Two-electron density-matrix bounds for singlet BeO at 2.7 Å, (8e, 8o)

The bond is stretched from 1.34 to 2.7 Å. H is the Coulomb Hamiltonian of 8 electrons in the 8 natural orbitals of a ¹A₁ CASSCF/cc-pVDZ solution, with 2 inner orbitals (2 a₁) kept full. This finite model is defined by its integrals in double precision, and its lower bounds say nothing about the continuum.

Orbitals (C2v labels; main atomic weights; outer means beyond the valence shells):
1 (a₁): O 2sσ
2 (a₁): mixed σ; Be 2s 77%, O 2p 14%
3 (b₁), 4 (b₂): O 2pπ
5 (a₁): σ*; O 2p 85%, Be 2s 15%
6 (b₁), 7 (b₂): outer O pπ
8 (a₁): outer O sσ

The determinant Φ with occupations |22220000⟩ lies at −89.2351 hartree. E is H's lowest singlet eigenvalue, in millihartree (mEh) from there, and −E will be called the correlation energy. How closely does each positivity condition bound E, and what does it forbid?

Energy bounds are rounded outwards (lower ones down, upper ones up). The gaps and percentages that follow come from the printed numbers, and are rounded down where marked ≥.

⟨H⟩ is linear in the one- and two-electron density matrices (the moments), so its minimum under conditions that every state obeys is a lower bound, here certified in interval arithmetic. The minimizing moments are called the optimum. With annihilators a, occupations n = a†a and their total N, ⟨B†B⟩ ≥ 0 for any linear combination B of monomials aa (D), a†a† (Q) or a†a (G). For aaa (T1) or a†aa (T2), the three-electron terms cancel in ⟨B†B + BB†⟩ ≥ 0. The moments are spin-invariant, and obey the sum rules ⟨X(N − 8)⟩ = ⟨XS_z⟩ = 0 for X = 1 or a†a. So the 8 electrons form 10 singlet and 18 triplet pairs, as do the 8 holes. The 352 distinct moments fill blocks of these sizes.
operators | A₁ | A₂ | B₁ | B₂
D, Q, spin 0 | 16 | 4 | 8 | 8
D, Q, spin 1 | 8 | 4 | 8 | 8
G, spin 0 | 24 | 8 | 16 | 16
G, spin 1 | 24 | 8 | 16 | 16
T1, spin 1/2 | 52 | 32 | 42 | 42
T1, spin 3/2 | 12 | 16 | 14 | 14
T2, spin 1/2 | 160 | 96 | 128 | 128
T2, spin 3/2 | 64 | 48 | 56 | 56

H couples Φ by V = 35 mEh to a function with occupations |22202000⟩ that lies Δ = 26 above it, so those two alone reach about Δ/2 − √(V² + Δ²/4) = −24. Full CI (492 ¹A₁ functions) gives a state Ψ with the leading weights |22220000⟩ 0.903, |22202000⟩ 0.028, |22022000⟩ 0.028, |20222000⟩ 0.012, |22110110⟩ 0.0047, |21121100⟩ 0.0029 and occupations 1.986, 1.965, 1.925, 1.925, 0.153, 0.018, 0.018, 0.009. Ψ proves E ≤ −110.410 and is numerically exact, so a lower bound's gap to that is its own slack. Among cheaper upper bounds, CISD (51 functions) gives −102.3, CISDT (159 functions) gives −105.3 and CISDTQ (333 functions) gives −110.13.

In the ladder, Pauli caps each spin orbital at one electron. An eigenvalue is the least value of a condition's mean square over B with coefficients of norm 1, and the last column has those below −10⁻⁵ of the next two conditions, at each optimum.
conditions | E ≥ | gap | gap over −E | seconds | eigenvalues
D | −4774 | 4663.59 | 4224% | 0.07 | Q −3.0, G −12
D+Pauli | −3410 | 3299.59 | 2988% | 0.07 | Q −1.0, G −3.9
DQ | −920 | 809.59 | 733% | 0.1 | G −1.7, T1 −0.28
DG | −209.9 | 99.49 | 90% | 0.2 | Q −0.39, T1 −0.39
DQG | −124.44 | 14.03 | 13% | 0.2 | T1 −0.0056, T2 −0.014
DQG+T1 | −118.01 | 7.60 | 6.9% | 0.4 | T2 −0.0047
DQG+T2 | −110.873 | 0.463 | 0.42% | 2.0 | T1 −0.00003
DQG+T1+T2 | −110.869 | 0.459 | 0.42% | 2.3 | –

D alone lets orbital 2 [mixed σ] hold 3.69 electrons, and Pauli closes 29% of the D gap.

The D+Pauli optimum violates Q, for example on orbital 2 [mixed σ]. For B = a†₂↑a†₂↓, B†B = (1−n₂↑)(1−n₂↓) = 1 − n₂↑ − n₂↓ + n₂↑n₂↓ has the mean 0.014 in Ψ, but −0.860 in that optimum. In all, Q closes 75% of the D+Pauli gap. Imposing this inequality alone gives E ≥ −3218, or 7.7% of the gain from Q.

The DQ optimum violates G, for example on orbitals 6 [outer O pπ] and 8 [outer O sσ]. Take B₁ = a†₈↓a₆↓ and B₂ = a†₆↑a₈↑.
rounded mean of | Ψ | DQ
B₁†B₁ = n₆↓(1−n₈↓) = n₆↓ − n₆↓n₈↓ | 0.009 | 0.002
B₂†B₂ = (1−n₆↑)n₈↑ = n₈↑ − n₆↑n₈↑ | 0.004 | −0.001
B₁†B₂ = a†₆↓a₈↓a†₆↑a₈↑ = a†₆↑a†₆↓a₈↓a₈↑ | 0.001 | −0.071
The last column's −0.001 for B₂ is already impossible, and the cross term makes it worse. For B = B₁ + B₂, ⟨B†B⟩ = 0.002 − 0.001 − 2×0.071 = −0.141, against 0.015 in Ψ. In all, G closes 98% of the DQ gap. Imposing this 2×2 block alone gives E ≥ −916, or 0.5% of the gain from G. All of G on these 2 orbitals gives E ≥ −914, or 0.8% of that gain.

The DG optimum violates Q, for example on orbitals 3, 4 [O 2pπ]. Take B₁ = a†₃↑a†₃↓ and B₂ = a†₄↑a†₄↓.
rounded mean of | Ψ | DG
B₁†B₁ = (1−n₃↑)(1−n₃↓) = 1 − n₃↑ − n₃↓ + n₃↑n₃↓ | 0.032 | 0.021
B₂†B₂ = (1−n₄↑)(1−n₄↓) = 1 − n₄↑ − n₄↓ + n₄↑n₄↓ | 0.032 | 0.021
B₁†B₂ = a₃↓a₃↑a†₄↑a†₄↓ = a†₄↑a†₄↓a₃↓a₃↑ | 0.029 | −0.139
In the last column the cross term's size exceeds the Cauchy–Schwarz limit √(0.021×0.021) = 0.021. For B = B₁ + B₂, ⟨B†B⟩ = 0.021 + 0.021 − 2×0.139 = −0.236, against 0.122 in Ψ. In all, Q closes 86% of the DG gap. Imposing this 2×2 block alone gives E ≥ −204.1, or 6.8% of the gain from Q. All of Q on these 2 orbitals gives E ≥ −203.2, or 7.8% of that gain.

The DQG optimum violates T1, for example on orbitals 1 [O 2sσ], 5 [σ*] and 8 [outer O sσ]. For B = a₈↑a₅↓a₁↑ (braces are anticommutators), {B†, B} = n₁↑n₅↓n₈↑ + (1−n₁↑)(1−n₅↓)(1−n₈↑) = 1 − n₁↑ − n₅↓ − n₈↑ + n₁↑n₅↓ + n₁↑n₈↑ + n₅↓n₈↑ has the mean 0.0012 in Ψ, but −0.0015 in that optimum. In all, T1 closes 46% of the DQG gap. Imposing this inequality alone gives E ≥ −124.37, or 1.1% of the gain from T1. All of T1 on these 3 orbitals gives E ≥ −124.20, or 3.7% of that gain.

The DQG optimum violates T2, for example on orbitals 3 [O 2pπ], 6 [outer O pπ] and 8 [outer O sσ]. For B = a†₈↓a₆↑a₃↑, {B†, B} = n₃↑n₆↑(1−n₈↓) + (1−n₃↑)(1−n₆↑)n₈↓ = n₈↓ + n₃↑n₆↑ − n₃↑n₈↓ − n₆↑n₈↓ has the mean 0.0006 in Ψ, but −0.0018 in that optimum. In all, T2 closes 97% of the DQG gap. Imposing this inequality alone gives E ≥ −124.28, or 1.2% of the gain from T2. All of T2 on these 3 orbitals gives E ≥ −124.03, or 3.0% of that gain.

The DQG+T1 optimum violates T2, for example on orbitals 1 [O 2sσ], 3 [O 2pπ], 6 [outer O pπ] and 8 [outer O sσ]. Take B₁ = a†₈↓a₆↑a₁↑ and B₂ = a†₁↓a₃↑a₁↑.
rounded mean of | Ψ | DQG+T1
{B₁†, B₁} = n₁↑n₆↑(1−n₈↓) + (1−n₁↑)(1−n₆↑)n₈↓ = n₈↓ + n₁↑n₆↑ − n₁↑n₈↓ − n₆↑n₈↓ | 0.00816 | 0.00865
{B₂†, B₂} = n₁↑(1−n₁↓)n₃↑ + (1−n₁↑)n₁↓(1−n₃↑) | 0.00248 | 0.00085
{B₁†, B₂} = [n₁↑ + (1−n₁↑)]a†₁↓a†₆↑a₈↓a₃↑ = a†₁↓a†₆↑a₈↓a₃↑ | −0.00346 | −0.00336
In the last column the cross term's size exceeds the Cauchy–Schwarz limit √(0.00865×0.00085) = 0.00271. For B = B₁ + 2B₂, ⟨B†B + BB†⟩ = 0.00865 + 4×0.00085 − 4×0.00336 = −0.00139, against 0.00424 in Ψ. In all, T2 closes 94% of the DQG+T1 gap. Imposing this 2×2 block alone gives E ≥ −117.96, or 0.7% of the gain from T2. All of T2 on these 4 orbitals gives E ≥ −117.84, or 2.4% of that gain.

The optima's moments, here and above, are uncertified. In this selection, n with no arrow counts both spins, and S is an orbital's spin.
rounded mean of | Ψ | DQG+T1+T2 | DQG+T1 | DQG | DQ
n₁ | 1.986 | 1.986 | 1.985 | 1.979 | 1.765
n₂ | 1.965 | 1.964 | 1.957 | 1.947 | 1.464
n₃, n₄ | 1.925 | 1.924 | 1.911 | 1.919 | 1.767
n₅ | 0.153 | 0.156 | 0.183 | 0.177 | 0.594
n₆, n₇ | 0.018 | 0.018 | 0.021 | 0.023 | 0.216
n₈ | 0.009 | 0.009 | 0.012 | 0.014 | 0.210
a†₅↑a†₅↓a₃↓a₃↑ | −0.160 | −0.161 | −0.150 | −0.113 | 0.045
a†₅↑a†₅↓a₂↓a₂↑ | −0.105 | −0.106 | −0.112 | −0.120 | −0.238
a†₆↑a†₆↓a₃↓a₃↑ | −0.054 | −0.055 | −0.063 | −0.061 | −0.308
S₃·S₆ | −0.008 | −0.007 | −0.007 | −0.008 | −0.012
S₂·S₅ | −0.005 | −0.005 | −0.005 | −0.005 | −0.191

So −110.869 ≤ E ≤ −110.410. CISD provably holds at least 102.3/124.44 ≥ 82.2% of the correlation energy by DQG, and 102.3/110.869 ≥ 92.2% by DQG+T1+T2.